Handy–Bessis bounds for the potential 2x³ − 2x² + 0.5x on x > 0

A particle is held in x > 0 by a hard wall, where ψ = 0. It has H = p² + V, with V = 2x³ − 2x² + 0.5x and ħ = 2m = 1. V has a local minimum of 0 at x ≈ 0.500; a local maximum of 0.0370 at x ≈ 0.167. Bound the lowest level, E₀.

Bounds, including derived ones, are rounded outwards (lower ones down, upper ones up). Unless stated otherwise, widths come from the printed numbers.

The lowest state has no node, so μₜ = ∫xᵗψ dx are the moments of a positive measure. For a test function h, (H − E)h = R with
  R = −h″ + (2x³ − 2x² + 0.5x − E)h.
At E = E₀, ∫Rψ dx = −σh(0), where σ = |ψ′| at x = 0. Taking h = xᵗ gives
  2μₜ₊₃ − 2μₜ₊₂ + 0.5μₜ₊₁ − Eμₜ − t(t − 1)μₜ₋₂ + σδₜ₀ = 0
With μ₀ = 1, in terms of E, μ₁, μ₂ and μ₃,
  σ = E − 0.5μ₁ + 2μ₂ − 2μ₃
  μ₄ = 0.5Eμ₁ − 0.25μ₂ + μ₃
  μ₅ = 1 + 0.5Eμ₁ − 0.25μ₂ + 0.5Eμ₂ + 0.75μ₃
  μ₆ = (16 + 48μ₁ + 6Eμ₁ − 3μ₂ + 8Eμ₂ + 8μ₃ + 8Eμ₃)/16

Their Hankel matrix must be positive, also when weighted by x. For instance,
  μ₂μ₄ − μ₃² = 0.5Eμ₁μ₂ − 0.25μ₂² + μ₂μ₃ − μ₃² ≥ 0
  μ₃μ₅ − μ₄² = (16μ₃ − 4E²μ₁² + 4Eμ₁μ₂ − 8Eμ₁μ₃ − μ₂² + 4μ₂μ₃ + 8Eμ₂μ₃ − 4μ₃²)/16 ≥ 0
Where that fails, some h has R > 0 and is not negative at a wall, which the integral above forbids at E₀. At E = 2,
  h = x³ − 5x² + 6.4x + 0.1
  h″ = 6x − 10
  R = 2x⁶ − 12x⁵ + 23.3x⁴ − 17.1x³ + 13x² − 18.75x + 9.8
R is positive for x > 0, with minimum 0.22 at x ≈ 0.951. As h > 0 too, the local energy E + R/h exceeds E, and E₀ > 2 (Barta).
At E = 3.6,
  h = x⁵ − 7x⁴ + 15x³ − 6x² − 8.2x + 0.05
  h″ = 20x³ − 84x² + 90x − 12
  R = 2x⁸ − 16x⁷ + 44.5x⁶ − 49.1x⁵ + 28.3x⁴ − 60.5x³ + 101.4x² − 60.455x + 11.82
R is positive for x > 0, with minimum 0.18 at x ≈ 0.478. Here h(0) = 0.05, and h changes sign at x ≈ 0.00607 and 2.10. Kept only where h < 0, so that hR < 0, the test function is a trial state of energy below E, so E₀ < 3.6.
The table has the best bounds found as more moments are used, each with an exactly checked h. Diagonalization guides the search for E. The interval's width is relative to the first excitation energy, E₁ − E₀ ≈ 6.52.

moments up to | matrix size | E₀ | width | seconds
x⁴ | 3 | ≥ −0.1 | — | 0.03
x⁶ | 4 | ≥ 2.2 | — | 0.03
x⁸ | 5 | [2.5, 3.44] | 0.14 | 0.04
x¹⁰ | 6 | [3.06, 3.41] | 0.054 | 0.05
x¹² | 7 | [3.06, 3.138] | 0.012 | 0.06
x¹⁴ | 8 | [3.1207, 3.136] | 0.0023 | 0.07
x¹⁶ | 9 | [3.1220, 3.1251] | 4.8×10⁻⁴ | 0.09
x²⁰ | 11 | [3.124047, 3.124135] | 1.3×10⁻⁵ | 0.1
x²⁴ | 13 | [3.1240924, 3.1240951] | 4.1×10⁻⁷ | 0.2
x²⁸ | 15 | [3.12409312, 3.12409324] | 1.8×10⁻⁸ | 0.3

With moments up to x¹⁰: leaving out the matrix weighted by x changes the unrounded width by less than 3%. Any positive factor may multiply both the measure and the test function, which changes the recursion. With moments up to x¹⁰, and factors scaled to the diagonalized state's size:

factor | E₀ | width
exp(−0.6x) | [2.98, 3.26] | 0.043
exp(−1.6x) | [3.00, 3.21] | 0.032
exp(−4x) | [2.85, 3.19] | 0.052
exp(−0.3x²) | [3.06, 3.148] | 0.013
exp(−0.7x²) | [3.1216, 3.138] | 0.0025
exp(−2x²) | [−103.4, 3.62] | 16

With the factor exp(−0.7x²),
  R = −h″ + 2.8xh′ + (2x³ − 3.96x² + 0.5x + 1.4 − E)h
  2μₜ₊₃ − 3.96μₜ₊₂ + 0.5μₜ₊₁ + [1.4(2t + 1) − E]μₜ − t(t − 1)μₜ₋₂ + σδₜ₀ = 0
At E = 3,
  h = x⁵ − 7x⁴ + 12x³ − 4x² + 22x + 0.1
  h′ = 5x⁴ − 28x³ + 36x² − 8x + 22
  h″ = 20x³ − 84x² + 72x − 8
  R = 2x⁸ − 17.96x⁷ + 52.22x⁶ − 46.62x⁵ − 1.36x⁴ − 27.32x³ + 78.604x² − 45.55x + 7.84
R is positive for x > 0, with minimum 0.12 at x ≈ 0.390. Also h > 0, so E₀ > 3.
At E = 3.2,
  h = x⁵ + 10x⁴ − 22x³ − 0.3x² − 70x + 0.1
  h′ = 5x⁴ + 40x³ − 66x² − 0.6x − 70
  h″ = 20x³ + 120x² − 132x − 0.6
  R = 2x⁸ + 16.04x⁷ − 83.1x⁶ + 103.72x⁵ − 55.812x⁴ + 112.05x³ − 156.536x² + 62.05x + 0.42
R is positive for x > 0, with minimum 0.10 at x ≈ 0.865. Here h(0) = 0.1, and h changes sign at x ≈ 0.00143 and 2.59, so E₀ < 3.2.

moments up to | E₀ with this factor | width | seconds
x⁴ | ≥ 1.3 | — | 0.1
x⁶ | [2.69, 3.7] | 0.15 | 0.04
x⁸ | [3.03, 3.173] | 0.022 | 0.04
x¹⁰ | [3.1216, 3.138] | 0.0025 | 0.05
x¹² | [3.1221, 3.12427] | 3.3×10⁻⁴ | 0.07
x¹⁴ | [3.124061, 3.12427] | 3.2×10⁻⁵ | 0.07
x¹⁶ | [3.124074, 3.124099] | 3.8×10⁻⁶ | 0.09
x²⁰ | [3.12409305, 3.12409328] | 3.5×10⁻⁸ | 0.1

Together, these bounds put E₀ in [3.12409312, 3.12409324]. E₀ is concave in the coefficient of x² in V, with slope ⟨x²⟩. The same method gives E₀ ≥ 2.9041068 at −2.2 and E₀ ≥ 3.3360543 at −1.8. The chords to E₀ ≤ 3.12409324 at −2 put ⟨x²⟩ in [1.059, 1.100], and diagonalization gives 1.079.

Let E* be the lowest level for V = 2x³ − x² + 0.5x. With test functions exp(−0.7x²) h,
  R = −h″ + 2.8xh′ + (2x³ − 2.96x² + 0.5x + 1.4 − E)h
  2μₜ₊₃ − 2.96μₜ₊₂ + 0.5μₜ₊₁ + [1.4(2t + 1) − E]μₜ − t(t − 1)μₜ₋₂ + σδₜ₀ = 0
  σ = −1.4 + E − 0.5μ₁ + 2.96μ₂ − 2μ₃
  μ₄ = −2.1μ₁ + 0.5Eμ₁ − 0.25μ₂ + 1.48μ₃
  μ₅ = (2500 − 7770μ₁ + 1850Eμ₁ − 9675μ₂ + 1250Eμ₂ + 4851μ₃)/2500
At E = 4.05,
  h = x⁵ − 5x⁴ + 5.5x³ − 2.5x² + 16x + 0.01
  h′ = 5x⁴ − 20x³ + 16.5x² − 5x + 16
  h″ = 20x³ − 60x² + 33x − 5
  R = 2x⁸ − 12.96x⁷ + 26.3x⁶ − 12.43x⁵ − 0.6x⁴ − 36.965x³ + 60.5954x² − 30.595x + 4.9735
R is positive for x > 0, with minimum 0.0083 at x ≈ 0.411. Also h > 0, so E* > 4.05.
At E = 4.5,
  h = x³ − x² − 4x + 0.02
  h′ = 3x² − 2x − 4
  h″ = 6x − 2
  R = 2x⁶ − 4.96x⁵ − 4.54x⁴ + 16.68x³ − 4.5592x² − 4.79x + 1.938
R is positive for x > 0, with minimum 0.079 at x ≈ 0.515. Here h(0) = 0.02, and h changes sign at x ≈ 0.00499 and 2.56, so E* < 4.5.
Moments up to x²⁰ put E* in [4.11579441, 4.11579456], and E* − E₀ in [0.99170117, 0.99170144].